Temple–Kato bounds from the top down for a linear rotor in an axial field

(a) A linear rotor has H = L² + V with V = −2 cos θ + (1/2) cos²θ − cos³θ, in units of its rotational constant. E₀ < E₁ < … are its levels with L_z = 1. Starting from a crude lower bound on E₂, enclose E₁ and then E₀.
(b) As in (a), with V = −2 cos θ + (1/2) cos²θ − 2 cos³θ.

Bounds are rounded outwards (lower ones down, upper ones up), and energy variances are rounded up. Gaps and percentages come from the rounded numbers as printed.

(a) Writing ψ = f(θ) sin θ e^(iϕ) turns H into −∇² + V on f, where ∇²f = f″ + 3f′ cot θ, with weight sin³θ, and V gains the constant 2. With c = cos θ ∈ [−1, 1] and the constant 2 included, V = −c³ + c²/2 − 2c + 2.

Without V, level n is n(n + 3). Since
  V + 1/2 = −c³ + c²/2 − 2c + 5/2 = (1 − c)[(c + 1/4)² + 39/16] ≥ 0
min–max gives E₂ ≥ 10 − 1/2 = 19/2.

Write η for a state's mean energy and σ² for its variance. For χ = −1/5 + c + 2c²/5, (H − 6)χ = −2c⁵/5 − 4c⁴/5 − c³/10 + 3c²/10 + 2c/5. Averaging over the normalized measure, ⟨cⁿ⁺²⟩/⟨cⁿ⟩ = (n + 1)/(n + 5) and odd moments vanish, so ⟨c²⟩ = 1/5, ⟨c⁴⟩ = 3/35, ⟨c⁶⟩ = 1/21, ⟨c⁸⟩ = 1/33 and ⟨c¹⁰⟩ = 3/143. Then
  ‖χ‖² = ⟨4c⁴/25 + 4c³/5 + 21c²/25 − 2c/5 + 1/25⟩ = 12/875 + 21/125 + 1/25 = 194/875
  (χ, (H − 6)χ) = ⟨−4c⁷/25 − 18c⁶/25 − 19c⁵/25 + 9c⁴/50 + 12c³/25 + 17c²/50 − 2c/25⟩ = −6/175 + 27/1750 + 17/250 = 43/875
  ‖(H − 6)χ‖² = ⟨4c¹⁰/25 + 16c⁹/25 + 18c⁸/25 − 2c⁷/25 − 79c⁶/100 − 7c⁵/10 + c⁴/100 + 6c³/25 + 4c²/25⟩ = 12/3575 + 6/275 − 79/2100 + 3/3500 + 4/125 = 613/30030
so η₁ = 6 + (43/875)/(194/875) = 1207/194 and σ₁² = (613/30030)/(194/875) − (43/194)² < 0.043. As (H − E₁)(H − 19/2) ≥ 0, E₁ ≥ 1207/194 − 0.043/(19/2 − 1207/194) > 6.20853.

Now E₁ ≥ 31/5 serves in Temple's inequality for the lowest level. For f = 1 + 3c/5 + c²/10, (H − 2)f = −c⁵/10 − 11c⁴/20 − 9c³/10 + 3c²/10 + 2c/5 − 1/5. With the same moments,
  ‖f‖² = ⟨c⁴/100 + 3c³/25 + 14c²/25 + 6c/5 + 1⟩ = 3/3500 + 14/125 + 1 = 779/700
  (f, (H − 2)f) = ⟨−c⁷/100 − 23c⁶/200 − 13c⁵/25 − 53c⁴/50 − 17c³/25 + 13c²/25 + 7c/25 − 1/5⟩ = −23/4200 − 159/1750 + 13/125 − 1/5 = −577/3000
  ‖(H − 2)f‖² = ⟨c¹⁰/100 + 11c⁹/100 + 193c⁸/400 + 93c⁷/100 + 2c⁶/5 − 47c⁵/50 − 41c⁴/100 + 3c³/5 + c²/25 − 4c/25 + 1/25⟩ = 3/14300 + 193/13200 + 2/105 − 123/3500 + 1/125 + 1/25 = 18713/400400
so η = 2 + (−577/3000)/(779/700) = 42701/23370 and σ² = (18713/400400)/(779/700) − (4039/23370)² < 0.0122. Thus E₀ ≥ 42701/23370 − 0.0122/(31/5 − 42701/23370) > 1.82438.

Since E₀ ≤ 42701/23370, also (H − 42701/23370)(H − E₁) ≥ 0, and χ gives Kato's E₁ ≤ 1207/194 + 0.043/(1207/194 − 42701/23370) < 6.23144.

So 1.82438 ≤ E₀ ≤ 1.82718, a gap of 0.065% of the height above the bottom of the well (4.33). Numerically (uncertified) E₀ ≈ 1.826230. On the same scale the lower bound misses it by 0.043%, and the upper by 0.022%. The interval 6.20853 ≤ E₁ ≤ 6.23144, around the numerical 6.216765, is 0.52% of the numerical spacing.

(b) With c = cos θ ∈ [−1, 1] and the constant 2 included, V = −2c³ + c²/2 − 2c + 2.

Without V, level n is n(n + 3). Since
  V + 3/2 = −2c³ + c²/2 − 2c + 7/2 = (1 − c)[2(c + 3/8)² + 103/32] ≥ 0
min–max gives E₂ ≥ 10 − 3/2 = 17/2.

For χ = −1/4 + c + c²/2, (H − 6)χ = −c⁵ − 7c⁴/4 + 7c²/8 + c/2. Averaging over the normalized measure, ⟨cⁿ⁺²⟩/⟨cⁿ⟩ = (n + 1)/(n + 5) and odd moments vanish, so ⟨c²⟩ = 1/5, ⟨c⁴⟩ = 3/35, ⟨c⁶⟩ = 1/21, ⟨c⁸⟩ = 1/33 and ⟨c¹⁰⟩ = 3/143. Then
  ‖χ‖² = ⟨c⁴/4 + c³ + 3c²/4 − c/2 + 1/16⟩ = 3/140 + 3/20 + 1/16 = 131/560
  (χ, (H − 6)χ) = ⟨−c⁷/2 − 15c⁶/8 − 3c⁵/2 + 7c⁴/8 + 9c³/8 + 9c²/32 − c/8⟩ = −5/56 + 3/40 + 9/160 = 47/1120
  ‖(H − 6)χ‖² = ⟨c¹⁰ + 7c⁹/2 + 49c⁸/16 − 7c⁷/4 − 65c⁶/16 − 7c⁵/4 + 49c⁴/64 + 7c³/8 + c²/4⟩ = 3/143 + 49/528 − 65/336 + 21/320 + 1/20 = 1047/29120
so η₁ = 6 + (47/1120)/(131/560) = 1619/262 and σ₁² = (1047/29120)/(131/560) − (47/262)² < 0.122. As (H − E₁)(H − 17/2) ≥ 0, E₁ ≥ 1619/262 − 0.122/(17/2 − 1619/262) > 6.1268.

Now E₁ ≥ 6 serves in Temple's inequality for the lowest level. For f = 1 + 3c/4 + c²/4, (H − 2)f = −c⁵/2 − 11c⁴/8 − 17c³/8 + 3c²/2 + c − 1/2. With the same moments,
  ‖f‖² = ⟨c⁴/16 + 3c³/8 + 17c²/16 + 3c/2 + 1⟩ = 3/560 + 17/80 + 1 = 341/280
  (f, (H − 2)f) = ⟨−c⁷/8 − 23c⁶/32 − 33c⁵/16 − 83c⁴/32 − 3c³/4 + 17c²/8 + 5c/8 − 1/2⟩ = −23/672 − 249/1120 + 17/40 − 1/2 = −557/1680
  ‖(H − 2)f‖² = ⟨c¹⁰/4 + 11c⁹/8 + 257c⁸/64 + 139c⁷/32 − 39c⁶/64 − 69c⁵/8 − 5c⁴/8 + 41c³/8 − c²/2 − c + 1/4⟩ = 3/572 + 257/2112 − 13/448 − 3/56 − 1/10 + 1/4 = 93377/480480
so η = 2 + (−557/1680)/(341/280) = 3535/2046 and σ² = (93377/480480)/(341/280) − (557/2046)² < 0.0855. Thus E₀ ≥ 3535/2046 − 0.0855/(6 − 3535/2046) > 1.7077.

Since E₀ ≤ 3535/2046, also (H − 3535/2046)(H − E₁) ≥ 0, and χ gives Kato's E₁ ≤ 1619/262 + 0.122/(1619/262 − 3535/2046) < 6.2068.

So 1.7077 ≤ E₀ ≤ 1.7278, a gap of 0.39% of the height above the bottom of the well (5.22). Numerically (uncertified) E₀ ≈ 1.72135. On the same scale the lower bound misses it by 0.26%, and the upper by 0.12%. The interval 6.1268 ≤ E₁ ≤ 6.2068, around the numerical 6.17113, is 1.8% of the numerical spacing.